Frustrating spins 1 and 5/2 on a tetrahedron with a dangling site

Sites 1, 5 have spin s = 1; sites 2, 3, 4 have spin s = 5/2. H = Σ J Sᵢ·Sⱼ over 7 bonds:
J = 4 on 1–4
J = 1 on 2–4, 3–4, 4–5
J = x on 1–2, 1–3, 2–3
As x rises from 0, bound the first point x* at which the ground state's total spin changes.

Bounds are rounded outwards (lower ones down, upper ones up), and the intercepts and slopes of the states' lines are rounded up. Percentages come from the printed bounds.

Write H = A + xB. For x ≤ 0, Lieb–Mattis applies to the sublattices {1,2,3,5} and {4}, of spins 2×1 + 2×5/2 = 7 and 5/2, so S = 9/2. Let E be the lowest energy with S = 9/2, and F that of the other 9 sectors. Certified diagonalization (<0.1 s) gives, at x = 0:
S | multiplets | energy ≥ | slope ⟨B⟩ ≤
1/2 | 18 | −20.356 | −6.802
3/2 | 33 | −22.604 | −3.923
5/2 | 42 | −24.893 | −0.023
7/2 | 42 | −27.214 | 4.902
9/2 | 36 | −29.560 | 10.848
11/2 | 27 | −22.814 | 10.319
13/2 | 18 | −14.652 | 9.631
15/2 | 10 | −4.814 | 8.743
The 2 sectors left out have energy ≥ 8.131.

Split B into solvable pieces, with S(…) summing spins:
  0.5 S(1,2,3)² ≥ 0
Subtract the squares' s(s+1) terms, 0.5×2 + 1×8.75 = 9.75. So B ≥ −9.75. By Weyl, F ≥ −27.214 − 9.75x while E's state at x = 0 gives E ≤ −29.559 + 10.848x, so x* ≥ 2.345/20.598 ≥ 0.113.

E and F are concave, so they lie above their chords and below their states' lines ⟨A⟩ + x⟨B⟩. The spin holds while one of E's lines is under F's chords, and has changed once one of F's lines is under E's chords. A coarse scan first finds the spin changed at x = 0.5, so start there.
x = 0.5: E ≥ −24.191 with line −29.49 + 10.599x, and F ≥ −24.933 (S = 5/2) with line −24.858 − 0.149x.
  −29.49 + 10.599x minus F's chord is −2.276 at 0 and 0.7425 at 0.5, so x* ≥ 0.5×2.276/3.0185 ≥ 0.377.
  S = 7/2's line from x = 0, −27.213 + 4.902x, minus E's chord is 2.347 at 0 and −0.571 at 0.5, so x* ≤ 0.5×2.347/2.918 ≤ 0.403.
x = 0.39: E ≥ −25.3608 with line −29.5219 + 10.6699x, and F ≥ −25.3262 (S = 7/2) with line −27.1849 + 4.7664x.
  [0, 0.39] is safe: at worst, at 0.39, −25.360 < −25.327.
  −29.5219 + 10.6699x minus F's chord is −0.034439 at 0.39 and 0.74605 at 0.5, so x* ≥ 0.39 + 0.11×0.034439/0.780489 ≥ 0.3948.
  −27.1849 + 4.7664x minus E's chord is 0.034796 at 0.39 and −0.6107 at 0.5, so x* ≤ 0.39 + 0.11×0.034796/0.645496 ≤ 0.3960.

So 0.3948 ≤ x* ≤ 0.3960. The width is 0.30% of the lower end, and Weyl's bound reached 29% of that end. To first order in x, S = 7/2 would cross at (−27.214 + 29.56)/(10.848 − 4.902) ≈ 0.395. Classical spins start to cant near 0.417. Further diagonalization finds a ground state with S = 7/2 at x = 0.397; S = 5/2 at x = 0.5; S = 1/2 at x = 1, 1.5, 2, 3 and 5; S = 3/2 at x = 10.